A ferromagnet with one antiferromagnetic bond on a graph of seven sites and eleven bonds

For spins ½, Dᵢⱼ = 1/4 − Sᵢ·Sⱼ projects a pair on its singlet. Up to which K is the polarized state, of energy 0, a ground state?
  (a) H = D₁₂ + D₁₃ + D₂₄ + D₂₅ + D₃₅ + D₃₆ + D₄₅ + D₄₇ + D₅₆ + D₅₇ − K·D₃₇
  (b) H = D₁₂ + D₂₄ + D₂₅ + D₃₅ + D₃₆ + D₃₇ + D₄₅ + D₄₇ + D₅₆ + D₅₇ − K·D₁₃
  (c) H = D₁₂ + D₁₃ + D₂₄ + D₂₅ + D₃₆ + D₃₇ + D₄₅ + D₄₇ + D₅₆ + D₅₇ − K·D₃₅
  (d) H = D₁₂ + 4D₁₃ + D₂₄ + D₂₅ + D₃₅ + D₃₆ + D₃₇ + 4D₄₇ + D₅₆ + D₅₇ − K·D₄₅

Bounds are rounded outwards (lower ones down, upper ones up).

(a) By the octopus inequality of Caputo, Liggett and Richthammer, a star of positive couplings obeys Σᵢ JᵢDₖᵢ ≥ Σ JᵢJⱼDᵢⱼ/ΣJ, summed over the pairs of its ends, just as a star of conductances equals a mesh. Remove sites 1, 6, 2, 4 and 5 in turn:
  D₁₂ + D₁₃ ≥ (1/2)D₂₃
  D₃₆ + D₅₆ ≥ (1/2)D₃₅, making (3/2)D₃₅
  (1/2)D₂₃ + D₂₄ + D₂₅ ≥ (1/5)D₃₄ + (1/5)D₃₅ + (2/5)D₄₅, making (17/10)D₃₅ and (7/5)D₄₅
  (1/5)D₃₄ + (7/5)D₄₅ + D₄₇ ≥ (7/65)D₃₅ + (1/13)D₃₇ + (7/13)D₅₇, making (47/26)D₃₅ and (20/13)D₅₇
  (47/26)D₃₅ + (20/13)D₅₇ ≥ (940/1131)D₃₇, making (79/87)D₃₇
So H ≥ (79/87 − K)D₃₇, whatever the number of flipped spins.

One flipped spin with amplitudes cᵢ has 2⟨ψ|Dᵢⱼ|ψ⟩ = (cᵢ − cⱼ)². Take the network's voltages, in reverse order: c₃ = 87, c₇ = 0,
  c₅ = (47c₃ + 40c₇)/87 = 47
  c₄ = (7c₅ + 5c₇ + c₃)/13 = 32
  c₂ = (2c₄ + 2c₅ + c₃)/5 = 49
  c₆ = (c₃ + c₅)/2 = 67
  c₁ = (c₂ + c₃)/2 = 68
Then 2⟨ψ|H|ψ⟩ = 19² + 19² + 17² + 2² + 40² + 20² + 15² + 32² + 20² + 47² − 87²K = 6873 − 7569K. The threshold is exactly K = 79/87 ≈ 0.9080.

Subtracting the mean of c leaves this unchanged, and makes the squared norm 22316 − 350²/7 = 4816. At K = 1, then, the ground-state energy is at least 79/87 − 1 = −8/87 ≥ −0.0920 and at most (6873 − 7569)/(2·4816) = −87/1204 ≤ −0.0722. Numerically (uncertified) it is −0.073.

(b) Remove sites 6, 2, 4, 5 and 7 in turn:
  D₃₆ + D₅₆ ≥ (1/2)D₃₅, making (3/2)D₃₅
  D₁₂ + D₂₄ + D₂₅ ≥ (1/3)D₁₄ + (1/3)D₁₅ + (1/3)D₄₅, making (4/3)D₄₅
  (1/3)D₁₄ + (4/3)D₄₅ + D₄₇ ≥ (1/6)D₁₅ + (1/8)D₁₇ + (1/2)D₅₇, making (1/2)D₁₅ and (3/2)D₅₇
  (1/2)D₁₅ + (3/2)D₃₅ + (3/2)D₅₇ ≥ (3/14)D₁₃ + (3/14)D₁₇ + (9/14)D₃₇, making (19/56)D₁₇ and (23/14)D₃₇
  (19/56)D₁₇ + (23/14)D₃₇ ≥ (437/1554)D₁₃, making (55/111)D₁₃
So H ≥ (55/111 − K)D₁₃.

The voltages are c₁ = 111, c₃ = 0,
  c₇ = (92c₃ + 19c₁)/111 = 19
  c₅ = (3c₃ + 3c₇ + c₁)/7 = 24
  c₄ = (4c₅ + 3c₇ + c₁)/8 = 33
  c₂ = (c₁ + c₄ + c₅)/3 = 56
  c₆ = (c₃ + c₅)/2 = 12
Then 2⟨ψ|H|ψ⟩ = 55² + 23² + 32² + 24² + 12² + 19² + 9² + 14² + 12² + 5² − 111²K = 6105 − 12321K. The threshold is exactly K = 55/111 ≈ 0.4955.

The squared norm becomes 17627 − 255²/7 = 58364/7. At K = 1, then, the ground-state energy is at least 55/111 − 1 = −56/111 ≥ −0.5046 and at most (6105 − 12321)/(2·(58364/7)) ≤ −0.3727. Numerically it is −0.396.

(c) Remove sites 1, 6, 2, 4 and 7 in turn:
  D₁₂ + D₁₃ ≥ (1/2)D₂₃
  D₃₆ + D₅₆ ≥ (1/2)D₃₅
  (1/2)D₂₃ + D₂₄ + D₂₅ ≥ (1/5)D₃₄ + (1/5)D₃₅ + (2/5)D₄₅, making (7/10)D₃₅ and (7/5)D₄₅
  (1/5)D₃₄ + (7/5)D₄₅ + D₄₇ ≥ (7/65)D₃₅ + (1/13)D₃₇ + (7/13)D₅₇, making (21/26)D₃₅, (14/13)D₃₇ and (20/13)D₅₇
  (14/13)D₃₇ + (20/13)D₅₇ ≥ (140/221)D₃₅, making (49/34)D₃₅
So H ≥ (49/34 − K)D₃₅.

The voltages are c₃ = 34, c₅ = 0,
  c₇ = (7c₃ + 10c₅)/17 = 14
  c₄ = (7c₅ + 5c₇ + c₃)/13 = 8
  c₂ = (2c₄ + 2c₅ + c₃)/5 = 10
  c₆ = (c₃ + c₅)/2 = 17
  c₁ = (c₂ + c₃)/2 = 22
Then 2⟨ψ|H|ψ⟩ = 12² + 12² + 2² + 10² + 17² + 20² + 8² + 6² + 17² + 14² − 34²K = 1666 − 1156K. The threshold is exactly K = 49/34 ≈ 1.4412.

The squared norm becomes 2289 − 105²/7 = 714. At K = 2, then, the ground-state energy is at least 49/34 − 2 = −19/34 ≥ −0.5589 and at most (1666 − 2312)/(2·714) = −19/42 ≤ −0.4523. Numerically it is −0.478.

(d) Remove sites 1, 6, 2, 3 and 7 in turn:
  D₁₂ + 4D₁₃ ≥ (4/5)D₂₃
  D₃₆ + D₅₆ ≥ (1/2)D₃₅, making (3/2)D₃₅
  (4/5)D₂₃ + D₂₄ + D₂₅ ≥ (2/7)D₃₄ + (2/7)D₃₅ + (5/14)D₄₅, making (25/14)D₃₅
  (2/7)D₃₄ + (25/14)D₃₅ + D₃₇ ≥ (50/301)D₄₅ + (4/43)D₄₇ + (25/43)D₅₇, making (45/86)D₄₅, (176/43)D₄₇ and (68/43)D₅₇
  (176/43)D₄₇ + (68/43)D₅₇ ≥ (2992/2623)D₄₅, making (203/122)D₄₅
So H ≥ (203/122 − K)D₄₅.

The voltages are c₄ = 122, c₅ = 0,
  c₇ = (44c₄ + 17c₅)/61 = 88
  c₃ = (25c₅ + 14c₇ + 4c₄)/43 = 40
  c₂ = (5c₄ + 5c₅ + 4c₃)/14 = 55
  c₆ = (c₃ + c₅)/2 = 20
  c₁ = (c₂ + 4c₃)/5 = 43
Then 2⟨ψ|H|ψ⟩ = 12² + 4·3² + 67² + 55² + 40² + 20² + 48² + 4·34² + 20² + 88² − 122²K = 24766 − 14884K. The threshold is exactly K = 203/122 ≈ 1.6639.

The squared norm becomes 29502 − 368²/7 = 71090/7. At K = 2, then, the ground-state energy is at least 203/122 − 2 = −41/122 ≥ −0.3361 and at most (24766 − 29768)/(2·(71090/7)) ≤ −0.2462. Numerically it is −0.258.